Anticommutation bounds for the Kitaev model on a 12-site fragment of the honeycomb lattice

With Pauli matrices X, Y, Z on 12 sites, H is the sum of
−XᵢXⱼ on i–j = 1–4, 2–5, 6–8, 7–10
−YᵢYⱼ on i–j = 3–6, 4–5, 7–8, 9–10
−3ZᵢZⱼ on i–j = 2–3, 5–7, 8–11, 10–12
Bound its lowest eigenvalue E₀.

Bounds are rounded outwards (lower ones down, upper ones up). Percentages come from the printed bounds.

The 12 terms alone give E₀ ≥ −8×1 − 4×3 = −20. If strings P anticommute in pairs, (Σ cP)² = Σ c². Split H into such groups, and add up their minima:
  −X₁X₄ ≥ −1
  −X₂X₅ − Y₄Y₅ − 3Z₅Z₇ ≥ −√11
  −X₆X₈ − Y₇Y₈ − 3Z₈Z₁₁ ≥ −√11
  −X₇X₁₀ − Y₉Y₁₀ − 3Z₁₀Z₁₂ ≥ −√11
  −Y₃Y₆ − 3Z₂Z₃ ≥ −√10
So E₀ ≥ −1 − 3×√11 − √10 ≥ −14.113.

From above, take a stabilizer state with X₁X₄ = Z₂Z₃ = Z₅Z₇ = Z₈Z₁₁ = Z₁₀Z₁₂ = +1. The other 7 terms average 0, as each anticommutes with one of these (X₂X₅ with Z₂Z₃, X₆X₈ with Z₈Z₁₁, X₇X₁₀ with Z₅Z₇, Y₃Y₆ with Z₂Z₃, Y₄Y₅ with X₁X₄, Y₇Y₈ with Z₅Z₇, Y₉Y₁₀ with Z₁₀Z₁₂). So E₀ ≤ −4×3 − 1 = −13.

A Lanczos vector on 4096 states certifies E₀ ≤ −13.86776. Relative to that upper bound, the groups are 1.8% off and the stabilizer state 6.3%. A moment bound minimizes ⟨H⟩ requiring only ⟨O†O⟩ ≥ 0, for O in the span of 1 and:
  the 36 single Paulis (12 moments after symmetry): no gain over −20
  the 12 terms, knowing only which anticommute (Lovász): E₀ ≥ −14.075, 1.5% off
  the terms, with their true products (62 moments): E₀ ≥ −14.075, 1.5% off
  + all strings on a site or bond (82 moments): E₀ ≥ −14.075, 1.5% off
  + products of touching terms (146 moments, 0.1 s): E₀ ≥ −13.8707, 0.021% off
  + products of any two terms (397 moments, 0.2 s): E₀ ≥ −13.86777, <0.001% off

Uncertified means of each type of term:
term | Lovász | last relaxation | a ground state
XX | 0.470 | 0.406 | 0.406
YY | 0.288 | 0.265 | 0.265
ZZ | 0.920 | 0.932 | 0.932